Raising a lower bound with many small moment matrices: 8 electrons in 6 orbitals of disulfane with its S1–S2–H4 angle at 160°

Disulfane (H₂S₂, SMILES SS, with its heavy atoms numbered from the left), with its S1–S2–H4 angle set to 160°. Bond lengths in Å: S1–S2 2.05; S2–H4 1.34. We keep 8 electrons in 6 delocalized RHF/6-31G* orbitals, named by their main parts, and freeze the other 26. Filled in the mean field: 1 = σ(S2–H4) + σ(S1–S2) + sp(S1), 2 = σ(S2–H4) − sp(S1), 3 = σ(S2–H4) − σ(S1–S2) + sp(S1), 4 = p(S2). Empty: 5 = σ*(S1–S2) − σ*(S2–H4), 6 = σ*(S1–S2) + σ*(S2–H4).

Let a_p and b_p remove an up and a down electron from orbital p, and E_pq = a_p†a_q + b_p†b_q. Then H = Σ h_pq E_pq + ½ Σ (pq|rs) (E_pq E_rs − δ_qr E_ps) is defined by these rounded integrals, with h_pq = h_qp and (pq|rs) = (qp|rs) = (rs|pq). Any others are set to zero. That can drop small repulsion integrals. With that and the rounding, this H is only a model of the active space. Energies are in millihartree.
h11 = −3290, h22 = −3088, h33 = −2818, h44 = −2776, h55 = −2582, h66 = −2289, h12 = −85, h13 = 247, h14 = 53, h15 = 16, h16 = −42, h23 = −70, h24 = −10, h25 = 256, h26 = −163, h34 = 24, h35 = −162, h36 = −225, h45 = −32, h46 = −26, h56 = −62
(11|11) = 486, (11|22) = 319, (11|33) = 394, (11|44) = 329, (11|55) = 390, (11|66) = 320, (22|22) = 477, (22|33) = 321, (22|44) = 371, (22|55) = 353, (22|66) = 441, (33|33) = 386, (33|44) = 307, (33|55) = 356, (33|66) = 323, (44|44) = 454, (44|55) = 329, (44|66) = 373, (55|55) = 375, (55|66) = 354, (66|66) = 472
(12|12) = 70, (13|13) = 82, (14|14) = 23, (15|15) = 62, (16|16) = 23, (23|23) = 78, (24|24) = 33, (25|25) = 60, (26|26) = 73, (34|34) = 18, (35|35) = 75, (36|36) = 47, (45|45) = 22, (46|46) = 16, (56|56) = 81
(11|12) = −44, (11|13) = −42, (11|15) = 39, (11|16) = 25, (11|23) = −43, (11|25) = −63, (11|26) = 14, (11|35) = −15, (11|36) = 39, (11|56) = 68, (22|12) = 74, (22|13) = −15, (22|15) = −23, (22|23) = 80, (22|35) = 66, (22|56) = −71, (33|12) = −27, (33|23) = −32, (33|25) = −16, (33|35) = −22, (33|36) = 19, (33|56) = 39, (44|12) = 52, (44|13) = −62, (44|14) = −19, (44|15) = −37, (44|23) = 36, (44|25) = −49, (44|26) = 50, (44|34) = −19, (44|35) = 60, (44|36) = 58, (44|45) = 12, (55|13) = −32, (55|25) = −30, (55|36) = 13, (55|56) = 14, (66|12) = 58, (66|13) = −36, (66|16) = −15, (66|23) = 84, (66|25) = 12, (66|26) = −16, (66|35) = 73, (66|36) = 12, (66|56) = −67
(12|13) = −32, (12|15) = −40, (12|16) = −14, (12|23) = 53, (12|34) = −15, (12|35) = 54, (12|56) = −53, (13|16) = 12, (13|23) = −21, (13|25) = 35, (13|34) = 18, (13|35) = −38, (13|36) = −33, (14|24) = 17, (14|45) = −19, (15|16) = 20, (15|26) = −26, (15|35) = −23, (15|36) = −13, (15|56) = 18, (16|25) = −14, (16|35) = −16, (16|56) = 12, (23|25) = 23, (23|26) = −14, (23|34) = −12, (23|35) = 53, (23|56) = −61, (24|45) = −17, (24|46) = 15, (25|26) = −42, (25|36) = −35, (25|56) = −31, (26|36) = 40, (26|56) = 30, (34|35) = −15, (35|36) = 15, (35|56) = −48, (36|56) = 26

E₀ is the lowest energy of this finite-basis H for 8 electrons with total spin 0. ⟨H⟩ is linear in the moments γ_pq = ⟨E_pq⟩ and Γ(pq|rs) = ⟨E_pq E_rs⟩ − δ_qr γ_ps, the spin-free one- and two-electron reduced density matrices (RDMs). As H is real, we can take the state to be real, with γ_pq = γ_qp and Γ(pq|rs) = Γ(rs|pq) = Γ(qp|sr). Minimizing ⟨H⟩ over all values of the moments that meet a chosen set of necessary conditions is a semidefinite program, and gives a lower bound (the variational 2-RDM method, or bootstrap).

Our operators are the excitations E_pq, the triplet excitations M_pq = √6 b_p†a_q, the singlet pairs S_pq = b_q a_p + b_p a_q, the triplet pairs T_pq = √6 a_q a_p, the hole pairs S† and T†, and c_p = √2 a_p and c†. The square roots only clear fractions. Averaging a state over all directions of its spin leaves γ and Γ unchanged, so we always do so, for trial states too. Then γ and Γ determine the averages of our operators' products. Normal ordering gives
⟨S_pq†S_rs⟩ = Γ(pr|qs) + Γ(ps|qr)
⟨T_pq†T_rs⟩ = Γ(pr|qs) − Γ(ps|qr)
For holes, add 2δ_pq w_rs + 2δ_rs w_pq − δ_ps w_rq − δ_rq w_ps to each Γ(pq|rs), where w = δ − γ.

The N-representability conditions that we impose are:
- Sum rules, two for the number of electrons and one for the total spin: Σ γ_pp = 8, Σ_r Γ(pq|rr) = 7γ_pq and Σ_r Γ(pr|rq) = −2γ_pq.
- Box bounds: 0 ≤ γ_pp ≤ 2, 0 ≤ Γ(pp|qq) ≤ 4, and any other γ is within ±1 and Γ within ±2.
- ⟨A†A⟩ ≥ 0 for each single operator A above.
- The square O†O has ⟨O†O⟩ ≥ 0 for every real combination O of the operators in a chosen basis, so that their moment matrix ⟨A†B⟩ is positive semidefinite. It has a block for each type of operator, and the constant 1 counts as type E. Complete blocks give the P (S, T), Q (S†, T†) and G (E, M) conditions.

This H is small enough to diagonalize, so we do that first. To make a trial state, we take the main kets of the exact lowest state, and optimize and round their amplitudes. This trial state, which we don't normalize, gives an upper bound. In its kets, pq creates the singlet pair a_p†b_q† + a_q†b_p†, and pp creates a_p†b_p†.
ψ = 200|11 22 33 44⟩ − 19|11 22 44 55⟩ + 10|11 22 33 46⟩ − 10|11 33 44 55⟩ − 8|11 33 44 66⟩ − 7|11 22 33 55⟩ − 7|11 22 35 44⟩ + 7|11 26 33 44⟩ − 7|22 33 44 55⟩ + 6|11 33 44 56⟩ + 5|11 22 33 45⟩ − 5|11 22 44 66⟩ + 5|11 23 44 66⟩ + 5|11 25 36 44⟩ − 5|13 22 44 55⟩ + 4|15 22 33 44⟩ − 3|11 22 44 56⟩ − 3|13 22 44 56⟩ − 3|16 22 33 44⟩ − 3|22 33 44 56⟩ + 2|11 44 55 66⟩ − 2|12 33 44 56⟩ − 2|22 33 44 66⟩ − |11 22 33 66⟩ + |11 22 36 44⟩ − |11 22 46 55⟩ − |11 23 44 56⟩ − |11 24 33 66⟩ − |11 25 33 44⟩ + |15 26 33 44⟩ + |33 44 55 66⟩
Its energy is U ≈ −14621.889, and its correlation energy, counted from the determinant of its most occupied natural orbitals, is 30. The orbitals hold 1.99, 1.98, 1.97, 1.99, 0.04 and 0.02 electrons, each rounded separately. By the gap we mean U minus the lower bound, and by a gain or loss a rise or fall of the lower bound. We also solve with complete blocks beforehand, and use that bound and E₀ to judge our progress and decide when to stop.

We start with these operators in the basis:
Complete blocks: E, M
The bound is then −14634.59.

Small matrices are cheaper than large ones, so instead of enlarging that basis we now choose small sets of operators of one type, and require each set's own moment matrix to be positive semidefinite. Sets may overlap. A step can start a new set, extend one, or merge two, and its cost is the number of new entries below the diagonal. At each step we look for moves that would rule out the current minimizer, and shortlist them by cheap estimates that use ψ. We try each candidate by solving again, and keep the one that gains most for its cost. Those that we show or work through are picked afterwards: the best of each sort of move, and a random sample of the others. Choices are made before rounding, and ties or very near ties are broken arbitrarily. Gains, losses and computed bounds follow from the rounded gaps, so a very small gain or loss shows as zero. Moments, matrix entries, weights and other diagnostics are each rounded from unrounded values, so they can disagree in the last digits, or show as zero when small. Numbers are computed in floating point unless they are called proved. Proved bounds are rounded outwards, and the windows between them come from the printed numbers, as do percentages. By the minimizer we mean the optimal moments, taken near their analytic centre if they aren't unique.

Steps 1 to 4, showing only what we keep:
step | gap | choice | cost | gain
1 | 12.70 | start {S33†, S55†} | 1 | 1.04
2 | 11.66 | add S11† to {S33†, S55†} | 2 | 1.45
3 | 10.21 | start {S22†, S44†, S55†} | 3 | 1.49
4 | 8.72 | add S66† to {S22†, S44†, S55†} | 3 | 1.12

The dual solution is a certificate: it writes ⟨H⟩ as the bound plus nonnegative terms, such as weighted squares. A term's slack is its value in ψ, so the slacks add up to the gap and show where the bound, or ψ, falls short. In a tight certificate, an operator's square can therefore have a large weight only if the operator nearly annihilates ψ. A certificate's split into squares isn't unique, so squares that we quote in different places can come from different splits.

Step 5. The gap is 7.60. We try 18 candidates, and show 6.
Terms with most slack, taking at most one from each block: the square of E35 − 0.8 E13 + 0.69 E23 − 0.9 + … with weight 89 has 1.0; the square of S44† + 0.93 S22† + 0.14 S55† + 0.09 S66† with weight 28 has 0.8; the square of M56 − 0.89 M25 + 0.89 M36 + 0.74 M33 + … with weight 20 has 0.7.
The off-diagonal moments that lower the minimizer's energy most, relative to ψ, are Γ(36|36) = −0.13 (−0.05 in ψ; coefficient 47 in ⟨H⟩, counting every term with this moment), Γ(25|25) = −0.15 (−0.10 in ψ; coefficient 60 in ⟨H⟩) and Γ(26|26) = −0.11 (−0.08 in ψ; coefficient 73 in ⟨H⟩).
The minimizer has Γ(44|44) = 1.965 (1.985 in ψ) and Γ(14|34) = 0.004 (−0.002 in ψ; coefficient 0 in ⟨H⟩). For A = S13†, B = S44† and C = S55†,
⟨A†A⟩ = 2 − γ11 − γ33 + Γ(11|33) + Γ(13|31) = 0.005
⟨A†B⟩ = 2Γ(14|34) = 0.008, ⟨B†B⟩ = 4 − 4γ44 + 2Γ(44|44) = 0.021
⟨A†C⟩ = 2Γ(15|35) = 0.09, ⟨B†C⟩ = 2Γ(45|45) = −0.24, ⟨C†C⟩ = 4 − 4γ55 + 2Γ(55|55) = 3.86
So O = A − 0.9B − 0.1C has ⟨O†O⟩ = −0.015, against 0.010 in ψ.
candidate | a violated O | ⟨O†O⟩ | in ψ | cost | gain
merge {S11†, S33†, S55†} and {S22†, S44†, S55†, S66†} | S33† + 0.8 S44† + 0.4 S22† + 0.2 S55† + 0.1 S66† | −0.15 | 0.026 | 6 | 2.32
add S66† to {S11†, S33†, S55†} | S33† + 0.1 S55† + 0.07 S66† | −0.013 | 0.010 | 3 | 0.94
add S13† to {S22†, S44†, S55†, S66†} | S13† − 0.9 S44† − 0.1 S55† | −0.015 | 0.010 | 4 | 0.18
start {S14†, S24†, S44†} | S14† + 0.9 S24† − 0.3 S44† | −0.013 | 0.0006 | 3 | 0.17
start {T15†, T16†, T35†} | T15† + 0.5 T16† − 0.5 T35† | −0.015 | 0.0056 | 3 | 0.25
start {T24†, T34†} | T24† − T34† | −0.024 | 0.0001 | 1 | 0.14
We merge {S11†, S33†, S55†} and {S22†, S44†, S55†, S66†}.

Step 6. The gap is 5.28. We try 20 candidates, and show 8.
Slack in each block or other part of the certificate, leaving out any that rounds to zero: single operators 0.1, E 2.6, M 2.1, S† 0.5.
Terms with most slack: the square of E35 + 0.67 E66 − 0.65 E13 − 1.56 + … with weight 107 has 0.7; the square of M25 − 0.85 M33 − 0.78 M56 + 0.54 M22 + … with weight 17 has 0.5; the square of S44† + 0.92 S33† + 0.85 S11† + 0.69 S22† + … with weight 22 has 0.40.
Off the diagonal, the energy is lowered most by Γ(26|26) = −0.106 (−0.079 in ψ; coefficient 73 in ⟨H⟩), Γ(25|25) = −0.126 (−0.097 in ψ; coefficient 60 in ⟨H⟩), γ13 = 0.0061 (0.0090 in ψ; coefficient 494 in ⟨H⟩) and γ35 = −0.058 (−0.062 in ψ; coefficient −324 in ⟨H⟩).
candidate | a violated O | ⟨O†O⟩ | in ψ | cost | gain
add S12† to {S11†, S22†, S33†, S44†, S55†, S66†} | S12† − 0.7 S33† − 0.08 S55† | −0.0062 | 0.0062 | 6 | 0.22
add S15† to {S11†, S22†, S33†, S44†, S55†, S66†} | S15† − 0.5 S44† | −0.0045 | 0.0023 | 6 | 0.18
add S56† to {S11†, S22†, S33†, S44†, S55†, S66†} | S11† − 0.6 S22† + 0.1 S56† | −0.0065 | 0.0034 | 6 | 0.19
start {S11†, S23†, S56†} | S23† − 0.8 S11† − 0.1 S56† | −0.011 | 0.0076 | 3 | 0.11
start {T15†, T16†, T35†} | T15† − 0.5 T35† + 0.4 T16† | −0.011 | 0.0058 | 3 | 0.20
start {T15†, T35†} | T15† − 0.5 T35† | −0.0053 | 0.010 | 1 | 0.05
start {T15†, T36†} | T15† − 0.1 T36† | −0.0012 | 0.0041 | 1 | 0.02
start {T24†, T34†} | T24† − T34† | −0.022 | 0.0001 | 1 | 0.12
We start {T24†, T34†}.

Step 7. The gap is 5.16. We try 19 candidates, and show 6.
The minimizer has γ55 = 0.055 (0.041 in ψ). For A = T35† and B = T25†,
⟨A†A⟩ = 6 − 3γ33 − 3γ55 + Γ(33|55) − Γ(35|53) = 0.012
⟨A†B⟩ = −3γ23 + Γ(23|55) − Γ(25|53) = 0.026, ⟨B†B⟩ = 6 − 3γ22 − 3γ55 + Γ(22|55) − Γ(25|52) = 0.022
So O = A − 0.8B has ⟨O†O⟩ = −0.016, against 0.0059 in ψ.
candidate | a violated O | ⟨O†O⟩ | in ψ | cost | gain
add S25† to {S11†, S22†, S33†, S44†, S55†, S66†} | S44† − 0.7 S25† + 0.06 S55† + 0.03 S66† | −0.011 | 0.012 | 6 | 0.23
start {S14†, S24†} | S24† + 0.9 S14† | −0.0060 | 0.00010 | 1 | 0.07
start {S15†, S33†, S44†} | S15† − 0.8 S44† + 0.3 S33† | −0.0084 | 0.0036 | 3 | 0.08
start {S15†, S44†} | S15† − 0.5 S44† | −0.0047 | 0.0023 | 1 | 0.07
start {T15†, T16†} | T15† + 0.4 T16† | −0.0039 | 0.0043 | 1 | 0.09
start {T25†, T35†} | T35† − 0.8 T25† | −0.016 | 0.0059 | 1 | 0.11
We start {T25†, T35†}.

Step 8. The gap is 5.05. We try 22 candidates, and show 5.
candidate | a violated O | ⟨O†O⟩ | in ψ | cost | gain
add S25† to {S11†, S22†, S33†, S44†, S55†, S66†} | S44† − 0.8 S25† + 0.06 S55† | −0.0090 | 0.012 | 6 | 0.24
add T14† to {T24†, T34†} | T14† + 0.7 T24† | −0.0062 | 0 | 2 | 0.03
start {S14†, S24†} | S14† + S24† | −0.0073 | 0.00010 | 1 | 0.09
start {T15†, T26†} | T15† − 0.3 T26† | −0.0021 | 0.0055 | 1 | 0.04
start {T15†, T35†} | T15† − 0.4 T35† | −0.0040 | 0.0085 | 1 | 0.04
We start {S14†, S24†}.

Step 9. The gap is 4.96. We try 21 candidates, and show 7.
The minimizer has Γ(11|44) = 3.946 (3.968 in ψ) and Γ(14|41) = −1.971 (−1.984 in ψ; coefficient 23 in ⟨H⟩). For A = T14† and B = T34†,
⟨A†A⟩ = 6 − 3γ11 − 3γ44 + Γ(11|44) − Γ(14|41) = 0
⟨A†B⟩ = −3γ13 + Γ(13|44) − Γ(14|43) = −0.0026, ⟨B†B⟩ = 6 − 3γ33 − 3γ44 + Γ(33|44) − Γ(34|43) = 0.0017
So O = A + 0.7B has ⟨O†O⟩ = −0.0028, against 0.00007 in ψ.
candidate | a violated O | ⟨O†O⟩ | in ψ | cost | gain
add S25† to {S11†, S22†, S33†, S44†, S55†, S66†} | S44† − 0.8 S25† + 0.06 S55† | −0.0094 | 0.012 | 6 | 0.23
add T13† to {T24†, T34†} | T34† + 0.9 T13† − 0.9 T24† | −0.010 | 0.0001 | 2 | 0.05
add T36† to {T25†, T35†} | T35† − 0.8 T25† + 0.3 T36† | −0.0046 | 0.0021 | 2 | 0.08
start {S15†, S44†} | S15† − 0.5 S44† | −0.0055 | 0.0023 | 1 | 0.08
start {T12†, T14†} | T14† − 0.5 T12† | −0.0018 | 0.00007 | 1 | 0.01
start {T14†, T34†} | T14† + 0.7 T34† | −0.0028 | 0.00007 | 1 | 0.01
start {T15†, T35†} | T15† − 0.4 T35† | −0.0032 | 0.0085 | 1 | 0.04
We start {S15†, S44†}.

Step 10. The gap is 4.88. We try 20 candidates, and show 6.
The minimizer has γ55 = 0.053 (0.041 in ψ). For A = T35†, B = T25† and C = T36†,
⟨A†A⟩ = 6 − 3γ33 − 3γ55 + Γ(33|55) − Γ(35|53) = 0.0154
⟨A†B⟩ = −3γ23 + Γ(23|55) − Γ(25|53) = 0.0195, ⟨B†B⟩ = 6 − 3γ22 − 3γ55 + Γ(22|55) − Γ(25|52) = 0.0248
⟨A†C⟩ = −3γ56 + Γ(33|56) − Γ(35|63) = −0.011, ⟨B†C⟩ = Γ(23|56) − Γ(26|53) = 0.008, ⟨C†C⟩ = 6 − 3γ33 − 3γ66 + Γ(33|66) − Γ(36|63) = 0.07
So O = A − 0.8B + 0.2C has ⟨O†O⟩ = −0.0041, against 0.0021 in ψ.
candidate | a violated O | ⟨O†O⟩ | in ψ | cost | gain
add T36† to {T25†, T35†} | T35† − 0.8 T25† + 0.2 T36† | −0.0041 | 0.0021 | 2 | 0.08
start {S12†, S23†, S56†} | S12† + 0.7 S23† − 0.06 S56† | −0.0053 | 0.0015 | 3 | 0.08
start {T13†, T14†} | T14† − 0.5 T13† | −0.0015 | 0 | 1 | 0.00
start {T15†, T16†, T26†} | T15† + 0.5 T16† − 0.4 T26† | −0.0085 | 0.0051 | 3 | 0.22
start {T15†, T16†, T45†} | T15† + 0.5 T16† + 0.5 T45† | −0.010 | 0.0012 | 3 | 0.14
start {T15†, T26†} | T15† − 0.3 T26† | −0.0023 | 0.0055 | 1 | 0.04
We start {T15†, T16†, T26†}.

Step 11. The gap is 4.66. We try 21 candidates, and show 6.
candidate | a violated O | ⟨O†O⟩ | in ψ | cost | gain
merge {S11†, S22†, S33†, S44†, S55†, S66†} and {S15†, S44†} | S15† − S44† − 0.6 S22† − 0.07 S55† − 0.06 S66† | −0.0078 | 0.010 | 5 | 0.10
add S15† to {S11†, S22†, S33†, S44†, S55†, S66†} | S15† − S44† − 0.6 S22† − 0.07 S55† − 0.06 S66† | −0.0078 | 0.010 | 6 | 0.10
add T36† to {T25†, T35†} | T35† − 0.8 T25† + 0.2 T36† | −0.0041 | 0.0021 | 2 | 0.06
add T56† to {T15†, T16†, T26†} | T15† + 0.5 T16† − 0.4 T26† + 0.03 T56† | −0.0060 | 0.0010 | 3 | 0.28
start {S12†, S35†} | S12† + 0.5 S35† | −0.0025 | 0.0032 | 1 | 0.02
start {T14†, T23†} | T14† − 0.6 T23† | −0.0063 | 0.0015 | 1 | 0.04
We add T56† to {T15†, T16†, T26†}.

Step 12. The gap is 4.38. We try 22 candidates, and show 6.
The minimizer has Γ(13|23) = 0.005 (−0.001 in ψ; coefficient −42 in ⟨H⟩). For A = S12† and B = S33†,
⟨A†A⟩ = 2 − γ11 − γ22 + Γ(11|22) + Γ(12|21) = 0.0003
⟨A†B⟩ = 2Γ(13|23) = 0.0091, ⟨B†B⟩ = 4 − 4γ33 + 2Γ(33|33) = 0.047
So O = A − 0.2B has ⟨O†O⟩ = −0.0015, against 0.0034 in ψ.
candidate | a violated O | ⟨O†O⟩ | in ψ | cost | gain
merge {S11†, S22†, S33†, S44†, S55†, S66†} and {S15†, S44†} | S44† − 0.9 S15† + 0.5 S22† + 0.07 S55† + 0.06 S66† | −0.0080 | 0.011 | 5 | 0.10
add T13† to {T24†, T34†} | T13† − 0.8 T24† + 0.8 T34† | −0.014 | 0.0001 | 2 | 0.07
start {S12†, S33†} | S12† − 0.2 S33† | −0.0015 | 0.0034 | 1 | 0.01
start {S12†, S33†, S45†} | S12† + 0.6 S45† − 0.4 S33† | −0.0071 | 0.0027 | 3 | 0.07
start {T13†, T24†} | T13† − 0.8 T24† | −0.0049 | 0 | 1 | 0.01
start {T14†, T23†} | T14† − 0.5 T23† | −0.0055 | 0.0010 | 1 | 0.05
We start {T14†, T23†}.

Step 13. The gap is 4.33. We try 21 candidates, and show 6.
The minimizer has Γ(12|13) = 0.005 (−0.001 in ψ; coefficient −64 in ⟨H⟩). For A = S23† and B = S11†,
⟨A†A⟩ = 2 − γ22 − γ33 + Γ(22|33) + Γ(23|32) = 0.0049
⟨A†B⟩ = 2Γ(12|13) = 0.0104, ⟨B†B⟩ = 4 − 4γ11 + 2Γ(11|11) = 0.012
So O = A − 0.7B has ⟨O†O⟩ = −0.0038, against 0.010 in ψ.
candidate | a violated O | ⟨O†O⟩ | in ψ | cost | gain
merge {S11†, S22†, S33†, S44†, S55†, S66†} and {S15†, S44†} | S44† − 0.9 S15† + 0.5 S22† + 0.07 S55† + 0.06 S66† | −0.0081 | 0.011 | 5 | 0.10
add S25† to {S11†, S22†, S33†, S44†, S55†, S66†} | S44† − 0.8 S25† + 0.06 S55† | −0.011 | 0.012 | 6 | 0.23
add T13† to {T24†, T34†} | T13† + 0.8 T34† − 0.7 T24† | −0.011 | 0.0001 | 2 | 0.06
start {S11†, S23†} | S23† − 0.7 S11† | −0.0038 | 0.010 | 1 | 0.01
start {S11†, S23†, S56†} | S23† − 0.8 S11† − 0.1 S56† | −0.012 | 0.0076 | 3 | 0.08
start {S12†, S33†} | S12† − 0.2 S33† | −0.0013 | 0.0034 | 1 | 0.00
We add S25† to {S11†, S22†, S33†, S44†, S55†, S66†}.

Step 14. The gap is 4.10. We try 22 candidates, and show 7.
The minimizer has Γ(12|13) = 0.005 (−0.001 in ψ; coefficient −64 in ⟨H⟩). For A = S23† and B = S11†,
⟨A†A⟩ = 2 − γ22 − γ33 + Γ(22|33) + Γ(23|32) = 0.0045
⟨A†B⟩ = 2Γ(12|13) = 0.0102, ⟨B†B⟩ = 4 − 4γ11 + 2Γ(11|11) = 0.012
So O = A − 0.7B has ⟨O†O⟩ = −0.0039, against 0.010 in ψ.
candidate | a violated O | ⟨O†O⟩ | in ψ | cost | gain
merge {S15†, S44†} and {S11†, S22†, S25†, S33†, S44†, S55†, S66†} | (no short one found with round coefficients and a sizeable violation) | – | – | 6 | 0.05
add S23† to {S11†, S22†, S25†, S33†, S44†, S55†, S66†} | S23† − 0.9 S11† − 0.04 S55† | −0.0094 | 0.0089 | 7 | 0.17
add S45† to {S11†, S22†, S25†, S33†, S44†, S55†, S66†} | S44† − 0.8 S33† + 0.8 S45† | −0.0094 | 0.0035 | 7 | 0.11
add T56† to {T25†, T35†} | T25† − T35† − 0.03 T56† | −0.0035 | 0.0041 | 2 | 0.02
start {S11†, S23†} | S23† − 0.7 S11† | −0.0039 | 0.010 | 1 | 0.01
start {S33†, S44†, S45†} | S44† − 0.8 S33† + 0.8 S45† | −0.0094 | 0.0035 | 3 | 0.07
start {T13†, T24†} | T13† − 0.7 T24† | −0.0037 | 0 | 1 | 0.00
We start {S33†, S44†, S45†}.

Step 15. The gap is 4.03. We try 20 candidates, and show 8.
The minimizer has Γ(22|44) = 3.928 (3.945 in ψ). For A = T13† and B = T24†,
⟨A†A⟩ = 6 − 3γ11 − 3γ33 + Γ(11|33) − Γ(13|31) = 0.0004
⟨A†B⟩ = Γ(12|34) − Γ(14|32) = 0.0034, ⟨B†B⟩ = 6 − 3γ22 − 3γ44 + Γ(22|44) − Γ(24|42) = 0.0034
So O = A − 0.7B has ⟨O†O⟩ = −0.0027, against 0 in ψ.
candidate | a violated O | ⟨O†O⟩ | in ψ | cost | gain
merge {S15†, S44†} and {S11†, S22†, S25†, S33†, S44†, S55†, S66†} | (no short one found with round coefficients and a sizeable violation) | – | – | 6 | 0.03
add S36† to {S11†, S22†, S25†, S33†, S44†, S55†, S66†} | S33† + 0.9 S11† − 0.9 S25† + 0.7 S36† + 0.14 S55† + 0.05 S66† | −0.014 | 0.0071 | 7 | 0.10
add S14† to {S33†, S44†, S45†} | S14† − 0.9 S44† + 0.5 S33† | −0.0068 | 0.0018 | 3 | 0.07
add T56† to {T25†, T35†} | T25† − T35† − 0.03 T56† | −0.0036 | 0.0041 | 2 | 0.03
start {S11†, S23†} | S23† − 0.7 S11† | −0.0031 | 0.010 | 1 | 0.01
start {S11†, S23†, S56†} | S23† − 0.7 S11† − 0.06 S56† | −0.011 | 0.0038 | 3 | 0.07
start {S14†, S34†} | S14† − S34† | −0.0024 | 0.00005 | 1 | 0.01
start {T13†, T24†} | T13† − 0.7 T24† | −0.0027 | 0 | 1 | 0.00
We add S14† to {S33†, S44†, S45†}.

Step 16. The gap is 3.96. We try 21 candidates, and show 7.
Slack by part: E 1.78, M 1.61, S† 0.47, T† 0.10.
Off the diagonal, the energy is lowered most by Γ(26|26) = −0.103 (−0.079 in ψ; coefficient 73 in ⟨H⟩), Γ(25|25) = −0.124 (−0.097 in ψ; coefficient 60 in ⟨H⟩) and γ35 = −0.0586 (−0.0619 in ψ; coefficient −324 in ⟨H⟩).
The minimizer has Γ(33|44) = 3.909 (3.926 in ψ) and Γ(11|44) = 3.950 (3.968 in ψ). For A = S34† and B = S14†,
⟨A†A⟩ = 2 − γ33 − γ44 + Γ(33|44) + Γ(34|43) = 0.0014
⟨A†B⟩ = −γ13 + Γ(13|44) + Γ(14|43) = 0.0033, ⟨B†B⟩ = 2 − γ11 − γ44 + Γ(11|44) + Γ(14|41) = 0.0021
So O = A − 0.9B has ⟨O†O⟩ = −0.0028, against 0.00005 in ψ.
candidate | a violated O | ⟨O†O⟩ | in ψ | cost | gain
merge {S15†, S44†} and {S11†, S22†, S25†, S33†, S44†, S55†, S66†} | (no short one found with round coefficients and a sizeable violation) | – | – | 6 | 0.04
add S23† to {S11†, S22†, S25†, S33†, S44†, S55†, S66†} | S23† − 0.9 S11† − 0.04 S55† | −0.0093 | 0.0089 | 7 | 0.15
add S36† to {S11†, S22†, S25†, S33†, S44†, S55†, S66†} | S33† + 0.9 S11† − 0.9 S25† + 0.7 S36† + 0.14 S55† + 0.05 S66† | −0.013 | 0.0071 | 7 | 0.09
add T13† to {T24†, T34†} | T13† − 0.8 T24† | −0.0072 | 0 | 2 | 0.03
start {S11†, S12†, S23†} | S23† − 0.7 S11† + 0.6 S12† | −0.0065 | 0.014 | 3 | 0.04
start {S14†, S34†} | S34† − 0.9 S14† | −0.0028 | 0.00005 | 1 | 0.01
start {T13†, T24†} | T13† − 0.8 T24† | −0.0072 | 0 | 1 | 0.02
We add S23† to {S11†, S22†, S25†, S33†, S44†, S55†, S66†}.

Steps 17 to 31, showing only what we keep:
step | gap | choice | cost | gain
17 | 3.81 | add S56† to {S11†, S22†, S23†, S25†, S33†, S44†, S55†, S66†} | 8 | 0.29
18 | 3.52 | add S12† to {S11†, S22†, S23†, S25†, S33†, S44†, S55†, S56†, S66†} | 9 | 0.28
19 | 3.24 | add S35† to {S11†, S12†, S22†, S23†, S25†, S33†, S44†, S55†, S56†, S66†} | 10 | 0.34
20 | 2.904 | start {T13†, T24†} | 1 | 0.024
21 | 2.880 | add T23† to {T25†, T35†} | 2 | 0.031
22 | 2.849 | start {T12†, T13†} | 1 | 0.013
23 | 2.836 | add T23† to {T24†, T34†} | 2 | 0.025
24 | 2.811 | merge {T13†, T24†} and {T23†, T24†, T34†} | 2 | 0.031
25 | 2.780 | add T36† to {T23†, T25†, T35†} | 3 | 0.037
26 | 2.743 | add T13† to {T23†, T25†, T35†, T36†} | 4 | 0.042
27 | 2.701 | add T23† to {T15†, T16†, T26†, T56†} | 4 | 0.042
28 | 2.659 | add T15† to {T14†, T23†} | 2 | 0.023
29 | 2.636 | add T45† to {T12†, T13†} | 2 | 0.021
30 | 2.615 | add S26† to {S11†, S12†, S22†, S23†, S25†, S33†, S35†, S44†, S55†, S56†, S66†} | 11 | 0.084
31 | 2.531 | merge {S15†, S44†} and {S14†, S33†, S44†, S45†} | 3 | 0.020

We stop here to keep the program small. We end with 8 sets and 109 entries, for which the bound is −14624.400 and the gap is 2.511:
set | loss if removed
S14†, S24† | 0.013
S11†, S12†, S22†, S23†, S25†, S26†, S33†, S35†, S44†, S55†, S56†, S66† | 8.71
S14†, S15†, S33†, S44†, S45† | 0.038
T13†, T23†, T24†, T34† | 0.142
T13†, T23†, T25†, T35†, T36† | 0.161
T15†, T16†, T23†, T26†, T56† | 0.308
T14†, T15†, T23† | 0.059
T12†, T13†, T45† | 0.071
Merging all the sets of each type would take 211 entries and leave a gap of 2.236.

Completing every block, which gives all of P, Q and G, would leave a gap of 1.409. Adding the T1 and T2 conditions as well, ⟨O†O + OO†⟩ ≥ 0 for every cubic O, would leave 0.649.

The sum-of-squares certificate for the conditions that we chose, rounded to rational numbers and verified in exact arithmetic, proves E₀ ≥ −14624.400. These are some of its main squares:
weight | operator | slack
225 | E26 + 0.47 E36 − 0.39 E25 + 0.52 + … | 0.23
148 | E35 + 0.56 E66 − 0.56 E56 − 1.56 + … | 0.31
89 | E56 − 0.85 E22 − 0.8 E66 + 2.6 + … | 0.19
74 | M33 + 0.71 M55 + 0.56 M66 + 0.42 M22 + … | 0.12
65 | S22† + 0.64 S23† + 0.36 S33† + 0.3 S11† + … | 0.18
26 | M22 − 0.85 M56 + 0.62 M23 + 0.5 M35 + … | 0.24
Since E26 puts an electron into the nearly full σ(S2–H4) − sp(S1), it nearly annihilates ψ, and its square averages to only 0.013 there.
Since E35 puts an electron into the nearly full orbital 3, it nearly annihilates ψ, and its square averages to only 0.025 there.

With the trial state, we have proved −14624.400 ≤ E₀ ≤ −14621.888, a window of 2.512, or 8.4% of ψ's correlation energy. Our earlier diagonalization gave E₀ ≈ −14622.530, so the lower bound is off by 1.870 and the upper by 0.642.